Bottom of the lowest band, from local energies, in an orthorhombic lattice with space group Pnc2

A particle in the infinite continuum has H = −∇² + V, where

V = 0.2 C₁ + 0.2 C₂ − 0.2 C₃ − 0.3 C₄
C₁ = cos x
C₂ = sin x sin y
C₃ = cos y sin z
C₄ = cos x cos y cos z

The coordinates are the phases bᵢ·r of the cell's reciprocal basis, so ∇² = ∂x² + 1.5∂y² + 2∂z², with energies in units of ħ²b₁²/2m. Reciprocal vectors G = (h, j, l) have integer entries, and |G|² = h² + 1.5j² + 2l². Bound the least energy E₀, which is measured from V's mean.

Bounds are rounded outwards (lower ones down, upper ones up). Percentages come from the printed numbers.

Term by term V ≥ −(0.2×1 + 0.2×1 + 0.2×1 + 0.3×1) = −0.9, and subdividing the cell proves V ≥ v = −0.561. To improve on E₀ ≥ −0.561, write H = (∇ + ∇S)†·(∇ + ∇S) + ε, with S real and periodic. Here ε = V + ∇²S − |∇S|² is the local energy of exp(−S). The first term is nonnegative and annihilates exp(−S), so min ε ≤ E₀ ≤ max ε (Barta).

Build S from C₁, C₂, C₃ and C₄. Each symmetrized wave C below has −∇²C = tC, so its coefficient in ∇Cᵢ·∇Cⱼ is that in CᵢCⱼ times (tᵢ + tⱼ − t)/2.

wave | t | size at most
C₁ | 1 | 1
C₂ | 2.5 | 1
C₃ | 3.5 | 1
C₄ | 4.5 | 1
C₅ = cos y cos z | 3.5 | 1
C₆ = cos 2x | 4 | 1
C₇ = cos x cos y sin z | 4.5 | 1
C₈ = sin 2x sin y | 5.5 | 1
C₉ = cos 2y | 6 | 1
C₁₀ = cos 2x cos y cos z | 7.5 | 1
C₁₁ = cos 2z | 8 | 1
C₁₂ = sin x sin 2y sin z | 9 | 1
C₁₃ = cos x sin 2z | 9 | 1
C₁₄ = cos 2x cos 2y | 10 | 1
C₁₅ = sin 2x sin 2y cos z | 12 | 1
C₁₆ = cos 2x cos 2z | 12 | 1
C₁₇ = cos 2y cos 2z | 14 | 1
C₁₈ = cos x cos 2y sin 2z | 15 | 1
C₁₉ = cos 2x cos 2y cos 2z | 18 | 1

C₁² = 1/2 + (1/2) C₆, so |∇C₁|² = 1/2 − (1/2) C₆
C₁C₂ = (1/2) C₈, so ∇C₁·∇C₂ = −(1/2) C₈
C₁C₃ = C₇, so ∇C₁·∇C₃ = 0
C₁C₄ = (1/2) C₅ + (1/2) C₁₀, so ∇C₁·∇C₄ = (1/2) C₅ − (1/2) C₁₀
C₂² = 1/4 − (1/4) C₆ − (1/4) C₉ + (1/4) C₁₄, so |∇C₂|² = 5/8 − (1/8) C₆ + (1/8) C₉ − (5/8) C₁₄
C₂C₃ = (1/2) C₁₂, so ∇C₂·∇C₃ = −(3/4) C₁₂
C₂C₄ = (1/4) C₁₅, so ∇C₂·∇C₄ = −(5/8) C₁₅
C₃² = 1/4 + (1/4) C₉ − (1/4) C₁₁ − (1/4) C₁₇, so |∇C₃|² = 7/8 + (1/8) C₉ + (1/8) C₁₁ + (7/8) C₁₇
C₃C₄ = (1/4) C₁₃ + (1/4) C₁₈, so ∇C₃·∇C₄ = −(1/8) C₁₃ − (7/8) C₁₈
C₄² = 1/8 + (1/8) C₆ + (1/8) C₉ + (1/8) C₁₁ + (1/8) C₁₄ + (1/8) C₁₆ + (1/8) C₁₇ + (1/8) C₁₉, so |∇C₄|² = 9/16 + (5/16) C₆ + (3/16) C₉ + (1/16) C₁₁ − (1/16) C₁₄ − (3/16) C₁₆ − (5/16) C₁₇ − (9/16) C₁₉

For S = s₁C₁ + s₂C₂ + s₃C₃ + s₄C₄, ε has mean −0.5 s₁² − 0.625 s₂² − 0.875 s₃² − 0.5625 s₄², and its terms include C₁ times 0.2 − s₁, C₂ times 0.2 − 2.5 s₂, C₃ times −0.2 − 3.5 s₃ and C₄ times −0.3 − 4.5 s₄.

The coefficients 0.2, 0.08, −2/35 and −1/15 would make ∇²S cancel V. Tuned for a term-by-term estimate, S = 0.2 C₁ + 0.08 C₂ − 0.057 C₃ − 0.067 C₄ gives
ε = −0.0293679375 − 0.0005 C₃ + 0.0015 C₄ + 0.0134 C₅ + 0.0193971875 C₆ + 0.016 C₈ − 0.0020478125 C₉ − 0.0134 C₁₀ − 0.0006866875 C₁₁ − 0.00684 C₁₂ + 0.00095475 C₁₃ + 0.0042805625 C₁₄ − 0.0067 C₁₅ + 0.0008416875 C₁₆ − 0.0014400625 C₁₇ + 0.00668325 C₁₈ + 0.0025250625 C₁₉.
The waves add up to at most 0.09720 in size, so E₀ ≥ −0.1266.

Tuned for the true minimum, S = 0.16 C₁ + 0.074 C₂ − 0.056 C₃ − 0.07 C₄ gives
ε = −0.02172275 + 0.04 C₁ + 0.015 C₂ − 0.004 C₃ + 0.015 C₄ + 0.0112 C₅ + 0.01195325 C₆ + 0.01184 C₈ − 0.00199525 C₉ − 0.0112 C₁₀ − 0.00069825 C₁₁ − 0.006216 C₁₂ + 0.00098 C₁₃ + 0.00372875 C₁₄ − 0.006475 C₁₅ + 0.00091875 C₁₆ − 0.00121275 C₁₇ + 0.00686 C₁₈ + 0.00275625 C₁₉.
At (π/2, 0, π), ε ≈ −0.0674, and subdivision proves −0.0703 ≤ ε ≤ 0.052 everywhere.

Since min ε is concave in S, it can be maximized numerically, and then proved by subdivision. The listed waves join S in order of their terms' sizes in the last ε above. The shortfall is measured from the upper end of −0.028975 ≤ E₀ ≤ −0.028974, which Ritz's method and a Schur complement give in 486 fully symmetric functions (the ground state is positive, so it has that symmetry).

waves in S | rounded coefficients of C₁, C₂, C₃, C₄ | E₀ ≥ | relative shortfall | time
C₁, C₂, C₃ and C₄ | 0.16, 0.073, −0.056, −0.069 | −0.0700 | 142% | 77 ms
+ C₆, C₈ | 0.20, 0.078, −0.055, −0.065 | −0.0534 | 84% | 0.1 s
+ C₅, C₁₀, C₁₈ | 0.19, 0.078, −0.056, −0.065 | −0.0384 | 33% | 0.3 s
+ C₉, C₁₂, C₁₄, C₁₅, C₁₉ | 0.20, 0.079, −0.057, −0.066 | −0.0330 | 14% | 0.4 s
+ C₇, C₁₁, C₁₃, C₁₆, C₁₇ | 0.20, 0.080, −0.057, −0.066 | −0.0317 | 9.4% | 0.9 s
+ 19 more from the previous row's ε | 0.20, 0.080, −0.057, −0.066 | −0.02977 | 2.7% | 1.1 s

Add one wave to C₁, C₂, C₃ and C₄ and optimize again, for six of the 15 others. C₅ with a rounded coefficient of 0.0066 gives E₀ ≥ −0.0548 (removing 37% of the shortfall), C₆ with 0.0062 gives −0.0564 (33%), C₁₀ with −0.0029 gives −0.0552 (36%) and C₁₈ with 0.00061 gives −0.0688 (2.9%). C₈ and C₁₅ each remove little or nothing.

Second-order perturbation theory gives −0.2²×(1/2)/1 − 0.2²×(1/4)/2.5 − 0.2²×(1/4)/3.5 − 0.3²×(1/8)/4.5 ≈ −0.02936, which is provably too low, by about 1.3% of |E₀|.